A one-dimensional cluster A₂B₂ with contact forces

The real line holds two bosons A of mass 2 and two bosons B of mass 5. H = Σpᵢ²/2mᵢ + Σgᵢⱼδ(xᵢ − xⱼ) over six pairs (ħ = 1), where g(AA) = 0, g(AB) = −1 and g(BB) = 0. Is A₂B₂ stable, and where is the bottom E of its spectrum?

Decimal bounds, including those on the margin of stability, are rounded outwards (lower ones down, upper ones up). Percentages come from the printed bounds.

A pair of reduced mass μ has the cusp exp(−κ|x|), with κ = −μg: κ(AA) = 0 × 1 = 0, κ(AB) = 1 × 10/7 = 10/7 and κ(BB) = 0 × 5/2 = 0. So AB is bound at −½ × 10/7 × 1 = −5/7.

Hall–Post: the internal kinetic energy is the sum of the pairs' relative ones with weights (mᵢ + mⱼ)/14, and each weight divides that pair's energy. That gives E ≥ −4 × (5/7)/(1/2) = −40/7 ≥ −5.7143.

Barta: E is at least the least Hψ/ψ of any positive ψ. The product ψ of the six cusps cancels every δ, and decays in each gap at the rate a = Σκ of the pairs spanning it. With vᵢ = −∂ᵢ ln ψ/mᵢ, the four orderings up to reflection have
ordering | a | v | Hψ/ψ = −Σ½mv² | probability
AABB | 20/7, 40/7, 20/7 | −10/7, −10/7, 4/7, 4/7 | −100/49 − 100/49 − 40/49 − 40/49 = −40/7 | 1/5
ABAB | 20/7, 20/7, 20/7 | −10/7, 0, 0, 4/7 | −100/49 − 40/49 = −20/7 | 2/5
ABBA | 20/7, 20/7, 20/7 | −10/7, 0, 0, 10/7 | −100/49 − 100/49 = −200/49 | 1/5
BAAB | 20/7, 20/7, 20/7 | −4/7, 0, 0, 4/7 | −40/49 − 40/49 = −80/49 | 1/5
The least value, in AABB, proves E ≥ −40/7 ≥ −5.7143. The probabilities go as 1/Πa, halved for ABBA and BAAB with no separate mirror image, and averaging gives E ≤ −24/7 ≤ −3.4285.

The v need not be a gradient. Squaring ∂ᵢ + mᵢvᵢ proves E ≥ −max Σ½mv² whenever the separation speeds of two neighbours, before and after their exchange, add up to at least −2g: 0 for AA, 2 for AB and 0 for BB. The optimum rounds to this, with v reversed and negated in mirror images.
ordering | v | Σ½mv²
AABB | −1.14, −1.14, 0.46, 0.46 | 3.6572
ABAB | −1.41, −0.27, 0.13, 0.77 | 3.6695
ABBA | −1.36, 0, 0, 1.36 | 3.6992
BAAB | −0.86, 0, 0, 0.86 | 3.698
In ABAB, for instance, AB has 1.14 + 0.86 = 2 with BAAB, BA has 0.4 + 1.6 = 2 with AABB and AB has 0.64 + 1.36 = 2 with ABBA. Hence E ≥ −3.6992.

For an upper bound, let the rate in a gap depend freely on the two groups that it separates: a = 2.7 for A–AB₂, 3.4 for B–A₂B, 5.2 for A₂–B₂ and 3.4 for AB–AB.
ordering | probability | v | Σ½mv² | contacts Σga
AABB | 0.2439 | −1.35, −1.25, 0.36, 0.68 | 4.865 | −5.2
ABAB | 0.3731 | −1.35, −0.14, 0, 0.68 | 3.028 | −2.7 − 3.4 − 3.4 = −9.5
ABBA | 0.2349 | −1.35, −0.14, 0.14, 1.35 | 3.743 | −2.7 − 2.7 = −5.4
BAAB | 0.1481 | −0.68, 0, 0, 0.68 | 2.312 | −3.4 − 3.4 = −6.8
The unrounded entries give E ≤ −3.5503, and sums of 3, 8 and 24 such functions, with identical particles told apart and then symmetrized, give −3.5713, −3.5891 and −3.5951 (1.5 s).

Against E ≤ −3.5951, relative gaps are 59% for Hall–Post, 59% for Barta and 2.3% for the unrounded v, whose bound is −3.6761 (10 ms). Uncertified, the optimum's multipliers (and the trial state) give probability 0.339 (0.373) to ABAB, 0.307 (0.268) to AABB and 0.243 (0.227) to ABBA, the trial state's three likeliest orderings, while ⟨δ⟩ is 1.18 (1.18) for AA, 1.84 (1.80) for AB and 1.36 (1.54) for BB.

The same bound on the fragments gives thresholds of at least −1.6809 for A + AB₂, at least −1.4590 for B + A₂B, −10/7 for AB + AB and 0 for A₂ + B₂. So A₂B₂ is stable, by at least 1.9142, or about 53% of |E|.